The order of the low levels of BeH₂⁴⁺ (isosceles triangle with apex angle 30°, R = 1.25 bohr)

Two electrons move in the continuum around fixed nuclei: Be and H(2) are each a distance R from H(1), at an angle of 30°, where R = 1.25. In atomic units Ĥ = h₁ + h₂ + 1/r₁₂, with h = −∇²/2 − 4/r_Be − 1/r_H(1) − 1/r_H(2). Energies omit the nuclear repulsion, 4/0.647 + 1/1.25 + 4/1.25 ≈ 10.182. The point group is Cs, with Be at (0.26, 0, 0), H(1) at (−0.89, −0.50, 0) and H(2) at (−0.15, 0.50, 0). Levels are numbered 1¹A′, 2¹A′, … in each sector. How much of their order can be proved?

Bounds are rounded outwards (lower ones down, upper ones up). Gaps come from the printed numbers.

The states of h below −1.46 are counted by the eigenvalues above 1 of its Birman–Schwinger kernel. Expanding that in 1518 Sturmians, with a bound on the rest, shows that eigenvalue number 15 is at most 0.914, so there are only 14: 10×a′ + 4×a″. Gaussian orbitals |i⟩ approximate those, and 10×a′ + 4×a″ more allow for correlation. Bounds on their residuals prove h ≥ Σ eᵢ|i⟩⟨i| − 1.46(1 − P), where P projects on all 28. These are the main ones used below, with their radius about the centre of charge, their mean inverse distance from each kind of centre (which shows where they sit) and their e:

orbital | √⟨r²⟩ | ⟨1/r_Be⟩ | ⟨1/r_H(1)⟩ | ⟨1/r_H(2)⟩ | e
1a′ | 0.485 | 4.00 | 0.81 | 1.61 | −10.370
2a′ | 1.01 | 1.31 | 1.17 | 1.48 | −4.360
3a′ | 1.09 | 1.17 | 1.03 | 1.25 | −3.957
1a″ | 1.14 | 1.17 | 0.72 | 1.00 | −3.608
4a′ | 1.5 | 1.14 | 0.55 | 0.80 | −3.257
5a′ | 1.7 | 0.77 | 0.96 | 0.72 | −2.218

Without repulsion a configuration has its bare energy, the sum of its e. A state with an electron outside P is only known to lie above −10.370 − 1.46 = −11.830, a ceiling on every bound from these orbitals. Bazley's projection restores part of the repulsion: by Cauchy–Schwarz, 1/r₁₂ is at least the operator that is (Q r₁₂ Q)⁻¹ on a set Q of configurations and 0 elsewhere, so that replacement lowers every level. Here Q holds all 784 products, and the true Ĥ in the same space gives upper bounds (24 s). Each gap is relative to the level's distance below the one-electron ion at −10.366.

level | leading configuration (uncertified) | its bare energy | lower | upper | gap
1¹A′ | (1a′)² 98% | −10.370 − 10.370 = −20.740 | −18.523 | −18.363 | 2.0%
1³A′ | 1a′ 2a′ 96% | −10.370 − 4.360 = −14.730 | −13.760 | −13.744 | 0.47%
2¹A′ | 1a′ 2a′ 88% | −10.370 − 4.360 = −14.730 | −13.590 | −13.540 | 1.6%
2³A′ | 1a′ 3a′ 96% | −10.370 − 3.957 = −14.327 | −13.341 | −13.324 | 0.57%
3¹A′ | 1a′ 3a′ 88% | −10.370 − 3.957 = −14.327 | −13.214 | −13.169 | 1.6%
1³A″ | 1a′ 1a″ 97% | −10.370 − 3.608 = −13.978 | −13.011 | −12.994 | 0.65%
1¹A″ | 1a′ 1a″ 94% | −10.370 − 3.608 = −13.978 | −12.908 | −12.872 | 1.4%
3³A′ | 1a′ 4a′ 97% | −10.370 − 3.257 = −13.627 | −12.782 | −12.769 | 0.54%
4¹A′ | 1a′ 4a′ 93% | −10.370 − 3.257 = −13.627 | −12.672 | −12.637 | 1.5%
4³A′ | 1a′ 5a′ 93% | −10.370 − 2.218 = −12.588 | −11.938 | −11.898 | 2.6%
5¹A′ | 1a′ 5a′ 94% | −10.370 − 2.218 = −12.588 | −11.902 | −11.846 | 3.8%

The same calculation puts every other level at −11.839 or above, so exactly 6·1 + 5·3 = 21 states lie lower, counting each level's spin and spatial degeneracy. The proved order is 1¹A′ < 1³A′ < 2¹A′ < 2³A′ < 3¹A′ < 1³A″ < 1¹A″ < 3³A′ < 4¹A′ < {4³A′, 5¹A′}, with overlapping enclosures in braces.

Separate Temple–Lehmann bounds with correlated Gaussians narrow 1¹A′ to [−18.3716202, −18.3716049], 1³A′ to [−13.74792, −13.74634], 2¹A′ to [−13.5523, −13.5454], 3¹A′ to [−13.186, −13.175], 1³A″ to [−12.997098, −12.996494] and 4¹A′ to [−12.654, −12.640].

Where one configuration makes up at least half of both a triplet and a singlet of the same symmetry, the best of these enclosures test Hund's rule. The means are those of the pure configuration in each spin:

configuration | levels | ⟨r₁₂⟩ | ⟨1/r₁₂⟩ | singlet − triplet | lower level
1a′ 2a′ | 1³A′, 2¹A′ | 1.14, 1.05 | 1.03, 1.32 | [0.19404, 0.20252] | triplet
1a′ 3a′ | 2³A′, 3¹A′ | 1.15, 1.06 | 1.03, 1.24 | [0.138, 0.166] | triplet
1a′ 1a″ | 1³A″, 1¹A″ | 1.16, 1.07 | 1.03, 1.22 | [0.088494, 0.125098] | triplet
1a′ 4a′ | 3³A′, 4¹A′ | 1.33, 1.29 | 0.893, 1.09 | [0.115, 0.142] | triplet
1a′ 5a′ | 4³A′, 5¹A′ | 1.73, 1.72 | 0.709, 0.770 | [−0.004, 0.092] | undecided